Local energies of the spin-(1, ½) Ising bond-alternating chain with single-ion anisotropy and a field along x

Each cell n ∈ ℤ has spins aₙ and bₙ of lengths 1 and ½ (ħ = 1), and

H = Σₙ [aᶻₙbᶻₙ + 1.5 bᶻₙaᶻₙ₊₁ + 0.5 (aᶻₙ)² − aˣₙ − bˣₙ].

Bound the ground-state energy per cell, e, by Barta's inequality with Jastrow functions.

Bounds are rounded outwards (lower ones down, upper ones and ⟨H⟩ up), but values after ≈ are rounded to the nearest. Gaps come from the printed bounds.

No off-diagonal element in the z basis is positive. The ground state is then nonnegative, so for any ψ > 0, e is an average of the local energy Hψ/ψ per cell over configurations, and at least its minimum. For spins of length s and z component m, put ψ = φ Π √binomial(2s, s + m). A step from m to m ± 1 then contributes s ∓ m in place of a square root. A pattern lists the sites in the order a₁, b₁, a₂, … and repeats. In patterns, +, 0 and − are m = 1, 0 and −1.

For φ = 1 the local energy is 0.25 on +↑, −2.25 on +↓, −1.5 on 0↑, −1 on +↑+↓ and −1.875 on +↓0↓, and a search of all patterns finds nothing lower than −2.25.

For φ = Πₙ u^((aᶻₙ)²), lowering aᶻₙ multiplies φ by u^(−2aᶻₙ + 1); lowering bᶻₙ, by 1 (with the values before the move).

pattern | local energy | at u = 7/5
+↑ | 1.25 − u⁻¹ | 0.5357
+↓ | −1.25 − u⁻¹ | −1.9643
0↑ | −0.5 − u | −1.9000
+↑+↓ | −u⁻¹ | −0.7143
+↓0↓ | −0.875 − 0.5(u⁻¹ + u) | −1.9321

Each piece of the local energy depends on at most two consecutive spins, so a configuration is a path through overlapping words, and the lowest is a cycle. The table shows a few, including the lowest from a search of them all, the pattern +↓, so e ≥ −55/28 ≈ −1.9643.

For φ = Πₙ u^((aᶻₙ)²) v^(2 (aᶻₙbᶻₙ + bᶻₙaᶻₙ₊₁)), lowering aᶻₙ multiplies φ by u^(−2aᶻₙ + 1) v^(−2bᶻₙ₋₁ − 2bᶻₙ); lowering bᶻₙ, by v^(−2aᶻₙ − 2aᶻₙ₊₁).

pattern | local energy | at u = 12/13, v = 10/13
+↑ | 1.75 − u⁻¹v⁻² − 0.5v⁻⁴ | −1.5089
+↓ | −0.75 − u⁻¹v² − 0.5v⁴ | −1.5661
0↑ | −0.5 − 0.5(uv⁻² + uv²) | −1.5531
+↑+↓ | 0.5 − u⁻¹ − 0.25(v⁻⁴ + v⁴) | −1.3849
+↓0↓ | −0.375 − 0.5(u⁻¹v² + v²) − 0.25(uv⁻² + uv²) | −1.5179

With words of three spins, the search finds no cycle below the pattern +↓, so e ≥ −1.5661.

A matrix-product state of bond dimension 16 gives e ≤ −1.4439. Each row below optimizes one factor for every product of z components of its type and of even degree. Distances count places in the order above. The factors printed above were simplified, so a row of the same type can do better. A gap is the distance to −1.4439 as a fraction of that bound's depth below the infinite-temperature energy of 1/3.

products | factors | e ≥ | gap | some lowest patterns | ⟨H⟩ in ψ | time
one site | 1 | −1.94301 | 28% | +↓, 0↑, −↑ | −1.098 | 0.01 s
pairs, distance ≤ 1 | 3 | −1.558 | 6.4% | +↑, +↓, 0↑ | −1.428 | 0.01 s
pairs, distance ≤ 2 | 5 | −1.493 | 2.8% | +↓, 0↑, 0↓ | −1.4384 | 0.01 s
pairs, distance ≤ 3 | 7 | −1.488 | 2.5% | +↓, 0↑, 0↓ | −1.4393 | 0.06 s
pairs, distance ≤ 4 | 9 | −1.477 | 1.9% | +↓0↓, +↓0↓0↓, 0↑−↑−↑ | −1.4424 | 0.1 s
pairs, distance ≤ 5 | 11 | −1.475 | 1.7% | +↑+↓, +↓0↓, 0↑−↑ | not computed | 0.5 s
degree ≤ 4, distance ≤ 2 | 9 | −1.477 | 1.9% | +↓, 0↑, +↓0↓ | −1.4417 | 0.06 s
degree ≤ 4, distance ≤ 3 | 19 | −1.465 | 1.2% | +↑, +↓, 0↑ | −1.44326 | 0.3 s

So local energies and that state give −1.465 ≤ e ≤ −1.4439. The lower bound comes from the optimized factors of the row “degree ≤ 4, distance ≤ 3”, by a separate certificate that is not printed. For comparison, locally translation-invariant density matrices on five spins give e ≥ −1.4538 (0.2 s), a gap of 0.0099, which is 2.1 times narrower than the 0.0211 of local energies. Altogether, with those density matrices, −1.4538 ≤ e ≤ −1.4439.